Weighted clusters for the spin-1/2 Heisenberg model in a field on the bilayer triakis triangular lattice, J = (1, 1, 1, 1), h = 2.5

Spins 1/2 sit on the infinite bilayer triakis triangular lattice. Its 2D cell has six sites (A1, A2, B1 to B4), and A1(1,0) is A1 shifted by (1,0) cells. Each cell's 21 bonds form four symmetry classes:
class 1, J₁ = 1: A1–A1(1,0), A1–A1(0,1), A1–A1(1,−1), A2–A2(1,0), A2–A2(0,1), A2–A2(1,−1) (in a layer, making separate nets)
class 2, J₂ = 1: A1–B1, A1–B1(0,−1), A1–B1(1,−1), A1–B3, A1–B3(−1,0), A1–B3(0,−1), A2–B2, A2–B2(0,−1), A2–B2(1,−1), A2–B4, A2–B4(−1,0), A2–B4(0,−1) (in a layer, making separate nets)
class 3, J₃ = 1: A1–A2 (rungs, making dimers)
class 4, J₄ = 1: B1–B2, B3–B4 (rungs, making dimers)
H = Σ J Sᵢ·Sⱼ − h Σ Sᶻᵢ counts each bond once, with h = 2.5 and ħ = 1. Bound the ground-state energy per site, e.

Bounds are rounded outwards (lower ones down, upper ones up), and the levels in the term-by-term sum down. Unless stated otherwise, gaps and percentages come from the printed numbers.

Let c₁, c₂, c₃, c₄ be the means of ⟨S·S⟩ over each class and m(A), m(B) those of ⟨Sᶻ⟩ over each letter's sites. Then e = c₁ + 2c₂ + (1/6)c₃ + (1/3)c₄ − (5/6)m(A) − (5/3)m(B). Let each bond take the field (5/26)|J| from an A site and 0.625 |J| from a B site. One bond splits by its total Sᶻ, with levels −0.75, 0.25, 3/52, 23/52 in classes 1 and 3; −0.25 ± √(0.5² + (45/208)²), −33/208, 137/208 in class 2; −0.75, 0.25, −0.375, 0.875 in class 4. Term by term, e ≥ −(3/2) × 0.75 − 2 × 0.7948 = −2.7146.

Any state bounds e from above. These repeat a unit along the given cell vectors, perhaps with commuting or disjoint gates on top, so that interval arithmetic can evaluate them on the infinite lattice.
optimized unit | repeated by | e ≤
18 unentangled spins | (1,1) (1,−2) | −0.9204
18 spins with 63 commuting gates exp(−iθSᶻSᶻ), one a bond, in local axes | (1,1) (1,−2) | −1.0059
one 16-site and one 2-site cluster | (1,1) (1,−2) | −0.9728
one 16-site and one 2-site cluster joined by two 4-site gates | (1,1) (1,−2) | −1.0007

For Anderson's cluster bound, spread one cell's total couplings, 6 for c₁, 12 for c₂, 1 for c₃, 2 for c₄, −5 for m(A) and −10 for m(B), over the matching terms in a cluster, to make an operator W. Averaged over its symmetry copies, ⟨W⟩ = 6e in the ground state, so e ≥ λ/6 for its lowest eigenvalue λ. The weights can be tuned, and other terms added with weights that cancel over equivalent places, since neither changes that average. These are five of 32 clusters tried with tuned weights, each the best trade-off of bound and simplicity in its size range, except IV, picked as a weaker contrast:
I, B1 with its four neighbours and two further sites: B1, A1, B2, A1(0,1), A1(−1,1), A2(0,1), A2(−1,1)
II, B1 with its four neighbours and four further sites: B1, A1, B2, A1(0,1), A1(−1,1), A2, A2(0,1), A2(−1,1), A1(−1,2)
III, a square with eight of its 36 neighbours: A1, A2, A2(1,0), A1(1,0), B3, B4, B1(1,−1), B2(1,−1), A1(0,1), A2(0,1), A1(1,−1), A2(1,−1)
IV, a class-1 triangle with six of its 25 neighbours and three further sites: A1, A1(1,0), A1(0,1), B1, B1(1,0), B1(1,−1), A2, A2(1,0), A2(0,1), B2, B2(1,0), B2(1,−1)
V, B1 with its four neighbours and nine further sites: B1, B2, A1, A1(0,1), A1(−1,1), A2, A2(0,1), A2(−1,1), B3, B3(−1,0), B3(−1,1), A1(1,0), A1(−1,0), A1(−1,2)

The table has certified lower bounds on e, with the number of free weights in brackets. The gap is from a row's best bound to the best trial state's energy, relative to that energy's magnitude, 1.0059.
cluster | sites | bonds by class | equal weights | tuned weights | added pair terms | added three-site terms | gap | seconds
I | 7 | 4+5+2+1 | −1.2363 | −1.1619 (7) | −1.1543 (21) | −1.1378 (72) | 13% | 0.6
II | 9 | 8+6+3+1 | −1.2296 | −1.1284 (13) | −1.1243 (41) | −1.1144 (162) | 11% | 6
III | 12 | 10+12+4+2 | −1.2371 | −1.1072 (4) | −1.1053 (14) | −1.0971 (51) | 9.1% | 8
IV | 12 | 6+12+3+3 | −1.2124 | none free | none free | none free | 21% | 0.4
V | 14 | 12+15+3+1 | −1.3082 | −1.0934 (9) | −1.0904 (29) | not run | 8.4% | 25
On V, tuned weights close 71% of the gap from −1.3082 and added pair terms 0.99%. The 9 sites of II beat the 12 of IV by 0.098.

Number the sites of V from 1 to 14. Each row's terms share its weight evenly.
for | terms | equal weight | mean in a ground state of that W | tuned weight
c₁ | 3–4, 3–5, 4–5 | 1.5 | 0.186 | 2.9
c₁ | 3–12, 3–13, 4–12, 4–14, 5–13, 5–14 | 3 | −0.341 | 2.4
c₁ | 6–7, 6–8, 7–8 | 1.5 | 0.224 | 0.7
c₂ | 1–3, 1–4, 1–5 | 2.4 | −0.263 | 4.6
c₂ | 2–6, 2–7, 2–8 | 2.4 | −0.348 | 1.9
c₂ | 3–9, 3–10, 4–9, 4–11, 5–10, 5–11 | 4.8 | −0.307 | 4.1
c₂ | 9–12, 10–13, 11–14 | 2.4 | 0.248 | 1.4
c₃ | 3–6, 4–7, 5–8 | 1 | −0.335 | 1
c₄ | 1–2 | 2 | −0.367 | 2
m(A) | 3, 4, 5 | −5/3 | −0.382 | −3.7
m(A) | 6, 7, 8 | −5/3 | 0.388 | −0.6
m(A) | 12, 13, 14 | −5/3 | 0.449 | −0.7
m(B) | 1 | −2 | 0.376 | −4.5
m(B) | 2 | −2 | −0.154 | −2.7
m(B) | 9, 10, 11 | −6 | 0.471 | −2.8
Equal weights let c₂ be −0.348 on 2–6 but 0.248 on the equivalent 9–12. Tuning gives these two terms the weights 0.63 and 0.47, and both means become −0.102 in a mixture of the tuned W's lowest states. For total Sᶻ = 0, 1, 2, 3, 4, W's lowest levels are −6.3225, −6.5535, −6.5625, −6.5322, −6.4493, and no other sector goes below the least of them. With these rounded weights, interval Cholesky factorization proves W ≥ −6.5626, so e ≥ −1.0938. The table's −1.0934 comes from a separate certificate, with the weights tuned to seven decimals.

That optimum still tells apart operators that the lattice makes equivalent. Added terms equalize the sets (a) and (b) in turn, each the best of up to four tried, using three of the 20 further free weights.
set | added terms | mean just before its turn | weight
(a) | SˣSˣ + SʸSʸ on 3–4, 3–5, 4–5 | −0.113 | 0.02
(a) | SˣSˣ + SʸSʸ on 3–12, 3–13, 4–12, 4–14, 5–13, 5–14 | −0.117 | −0.91
(a) | SˣSˣ + SʸSʸ on 6–7, 6–8, 7–8 | −0.104 | 0.89
(b) | SˣSˣ + SʸSʸ on 3–7, 3–8, 4–6, 4–8, 5–6, 5–7 | 0.050 | −0.22
(b) | SˣSˣ + SʸSʸ on 6–12, 6–13, 7–12, 7–14, 8–13, 8–14 | 0.073 | 0.22
The 15 earlier weights are now 2.91, 3.15, −0.06, 4.73, 2.17, 3.8, 1.3, 1, 2, −3.69, −0.73, −0.58, −4.62, −2.94, −2.44. With this rounding, W ≥ −6.5495, so e ≥ −1.0916, a gain of 0.0022. With unrounded weights, the two steps bring 75% and 25% of the gain. The table's −1.0904 comes from a separate certificate, with all 29 free weights tuned to seven decimals.

The best lower bound is the table's entry for V with added pair terms, whose certificate isn't printed. So −1.0904 ≤ e ≤ −1.0059, which is 0.0855 to 0.1700 below the unentangled state's −0.9204.
uncertified mean | optimum of cluster V | best trial state | difference × coefficient in e
c₁ | −0.1761 | −0.1270 | 0.0491
c₂ | −0.1008 | −0.0822 | 0.0372
c₃ | −0.3321 | −0.2532 | 0.0132
c₄ | 0.1722 | 0.2279 | 0.0186
m(A) | −0.0441 | −0.0604 | 0.0136
m(B) | 0.4509 | 0.4792 | −0.0472
The last column adds up to 0.0845, which is cluster V's gap.

Retuning cluster III, without added terms, at other values of h gives these bounds, beside some of its uncertified means:
h | e ≥ | m(A) | m(B)
1 | −0.8034 | −0.04 | 0.18
1.5 | −0.8799 | −0.08 | 0.32
2 | −0.9838 | −0.10 | 0.39
3 | −1.2590 | 0.003 | 0.47
3.5 | −1.4193 | 0.01 | 0.48
4.5 | −1.7486 | 0.04 | 0.49
Used as a trial state at another h, the original ground state has energy e + (−(1/3)m(A) − (2/3)m(B))(h − 2.5), which can't be below that row's bound. Since e ≤ −1.0059, h = 4.5 gives (1/3)m(A) + (2/3)m(B) ≤ (−1.7486 + 1.0059)/(−2) ≤ 0.372 and h = 1 gives (1/3)m(A) + (2/3)m(B) ≥ (−0.8034 + 1.0059)/1.5 ≥ 0.135.